A spin-8 Bose gas with collision energies 0, 1, 2, 3, 4, 4, 6, 8, 8: bounds for all particle numbers

N bosons of spin f = 8 share one spatial mode, so each has 17 states. With n_F the number of pairs of total spin F = 0, 2, 4, 6, 8, 10, 12, 14, 16,
H = n₂ + 2 n₄ + 3 n₆ + 4 n₈ + 4 n₁₀ + 6 n₁₂ + 8 n₁₄ + 8 n₁₆.
Bound the ground-state energy E_N for every N, and the energy per pair e = lim 2E_N/N².

Bounds are rounded outwards (lower ones down, upper ones up), and the certificate's constant and x_F terms down. Gaps and percentages come from the printed numbers, and pair fractions are rounded to sum to 1.

The energy per pair is linear in the fractions x_F of pairs with each F, and any condensate bounds it from above. In one Zeeman state the x_F are squared Clebsch–Gordan coefficients, and the energies are about 8 for |8⟩, 8 for |7⟩, 7.303 for |6⟩, 6.531 for |5⟩, 6.226 for |4⟩, 5.871 for |3⟩, 5.558 for |2⟩, 5.317 for |1⟩ and 5.197 for |0⟩. The lowest has x = (1/17, 24/323, 324/4199, 600/7429, 490/5681, 3528/37145, 23716/215441, 163592/1151495, 1840410/6678671). Among all superpositions of two Zeeman states, the following have the two lowest interior minima. The state √p |8⟩ + √(1 − p) |−8⟩ has at most 8 p² + 8 (1 − p)² + 3.0518900 p(1 − p), which is at most 4.762973 at p = 1/2. The state √p |1⟩ + √(1 − p) |−1⟩ has at most 5.3165513 p² + 5.3165513 (1 − p)² + 9.5874359 p(1 − p), which is at most 5.055135 at p = 1/2. A search over all 17 amplitudes finds nothing below the best of these, so e ≤ 4.762973, with x ≈ (0.0588, 0.2064, 0.1610, 0.0607, 0.0119, 0.0012, <10⁻⁴, <10⁻⁴, 0.5000).

For k = 1, …, 16, the rank-k multipole's square, N + 2 Σ R_k(F) n_F with the 6j symbol R_k(F) = 17{8 8 F; 8 8 k}, isn't negative. So G_k = Σ R_k(F) x_F ≥ −1/(N − 1), which tends to 0. Minimizing over the x_F under such conditions bounds e from below. Start from e ≥ 0 at x₀ = 1, and each time impose the violated one that gains most. Only the closest runners-up are named, and bounds come from the unrounded minima.
1. G₁ = (−72 x₀ − 69 x₂ − 62 x₄ − 51 x₆ − 36 x₈ − 17 x₁₀ + 6 x₁₂ + 33 x₁₄ + 64 x₁₆)/72 is −1 there. Imposing G₁ ≥ 0 gives e ≥ 4.235294, at x₀ = 8/17 and x₁₆ = 9/17. In its place, G₃ (which was −1.0) would give 2.523985, G₅ (which was −1.0) would give 1.561232 and G₁₅ (which was −1.0) would give 1.277777.
2. G₁₅ ≈ −x₀ − 0.1754 x₂ + 0.4561 x₄ + 0.3371 x₆ + 0.0952 x₈ + 0.0121 x₁₀ + 0.0006 x₁₂ + 1×10⁻⁵ x₁₄ + 3×10⁻⁸ x₁₆ is −0.471 there. Imposing G₁₅ ≥ 0 gives e ≥ 4.715805, at x₀ ≈ 0.1552, x₄ ≈ 0.3404 and x₁₆ ≈ 0.5044. In its place, G₅ (which was −0.38) would give 4.687383, G₇ (which was −0.45) would give 4.620198 and G₉ (which was −0.47) would give 4.538255.
3. G₃ = (−1596 x₀ − 1211 x₂ − 469 x₄ + 301 x₆ + 714 x₈ + 505 x₁₀ − 231 x₁₂ − 735 x₁₄ + 784 x₁₆)/1596 is −0.0075 there. Imposing G₃ ≥ 0 gives e ≥ 4.718203, at x₀ ≈ 0.152, x₄ ≈ 0.333, x₁₀ ≈ 0.017 and x₁₆ ≈ 0.498. In its place, G₁₁ (which was −0.28) would give 4.716810.
4. G₉ = (−17480 x₀ + 5175 x₂ + 690 x₄ − 3915 x₆ + 5084 x₈ − 5309 x₁₀ + 5110 x₁₂ + 2761 x₁₄ + 64 x₁₆)/17480 is −0.142 there. Imposing G₉ ≥ 0 gives e ≥ 4.728390, at x₀ ≈ 0.0468, x₂ ≈ 0.2115, x₄ ≈ 0.1819, x₁₀ ≈ 0.0813 and x₁₆ ≈ 0.4785. In its place, G₁₁ (which was −0.27) would give 4.728003.
5. G₁₄ ≈ x₀ − 0.182 x₂ − 0.2851 x₄ + 0.3483 x₆ + 0.2886 x₈ + 0.0667 x₁₀ + 0.0055 x₁₂ + 0.0001 x₁₄ + 5×10⁻⁷ x₁₆ is −0.0381 there. Imposing G₁₄ ≥ 0 gives e ≥ 4.761156, at x₀ ≈ 0.0532, x₂ ≈ 0.2198, x₄ ≈ 0.1432, x₆ ≈ 0.0782, x₁₀ ≈ 0.0061 and x₁₆ ≈ 0.4995. In its place, G₅ (which was −0.036) would give 4.748014.
6. G₇ = (−511290 x₀ − 27807 x₂ + 214705 x₄ − 106035 x₆ − 79875 x₈ + 162565 x₁₀ − 159159 x₁₂ + 200265 x₁₄ + 16900 x₁₆)/511290 is −0.0028 there. Imposing G₇ ≥ 0 gives e ≥ 4.762927, at x₀ ≈ 0.059, x₂ ≈ 0.206, x₄ ≈ 0.161, x₆ ≈ 0.061, x₈ ≈ 0.012, x₁₀ ≈ 0.001 and x₁₆ ≈ 0.500. In its place, G₁₂ (which was −0.020) would give 4.762927.
All 16 now hold. As Σ x_F = 1,
x₂ + 2 x₄ + 3 x₆ + 4 x₈ + 4 x₁₀ + 6 x₁₂ + 8 x₁₄ + 8 x₁₆ ≥ 4.7629273 + 3.500333 G₁ + 1.188568 G₁₅ + 0.2042836 G₃ + 1.139924 G₉ + 1.909759 G₁₄ + 0.639578 G₇ + 0.8295034 x₁₂ + 1.2959893 x₁₄,
so for every N, 4.7629273 N(N − 1) − 8.5824456 N ≤ 2E_N ≤ 4.762973 N(N − 1). This certificate is rounded.

Unrounded, the best condensate has, for k ≤ 8, G₁ = 0, G₂ ≈ 0.70, G₃ = 0, G₄ ≈ 0.30, G₅ = 0, G₆ ≈ 0.079, G₇ = 0, G₈ ≈ 0.012. With its energy rounded up to 4.762973, the excess of 0.0000457 over 4.7629273 comes from the certificate's terms (multiplier times value in the unrounded state), led by 0.8295034·5.16×10⁻⁵ for x₁₂ (94%) and 1.2959893·7.72×10⁻⁷ for x₁₄ (2%). The other 4% is rounding and smaller terms.

Any q of the bosons have at least the q-particle ground energy, so that energy per pair also bounds e. It can be taken for the plain H, or after subtracting the best multiples of the G_k.
q | levels | e ≥, plain | e ≥, with G_k | gap | time
2 | 9 | 0.000000 | 4.762927 | 0.0054% | 2 ms
3 | 41 | 3.305212 | 4.762927 | 0.0054% | 10 ms
4 | 177 | 3.305212 | 4.762944 | 0.0034% | 3 s
Gaps are shares of 860/153 − 4.762973, the gain over the mean pair energy. So 4.762944 ≤ e ≤ 4.762973, with the lower bound from the row q = 4, whose own certificate isn't printed. With the energy capped at that upper bound, the linear program proves that the optimal condensate has 0.058 ≤ x₀ and a spin per boson, √(72 G₁), of at most 0.03.

At finite N, the bounds on E_N are:
N | ≥ (same certificate) | ≥ (linear program at this N) | ≤ (diagonalization) | ≤ (condensate)
4 | 11.4 | 19.0 | 19.9 | 28.6
5 | 26.1 | 35.6 | 39.1 | 47.7
6 | 45.6 | 57.0 | 58.7 | 71.5
8 | 99.0 | 114.0 | 116.5 | 133.4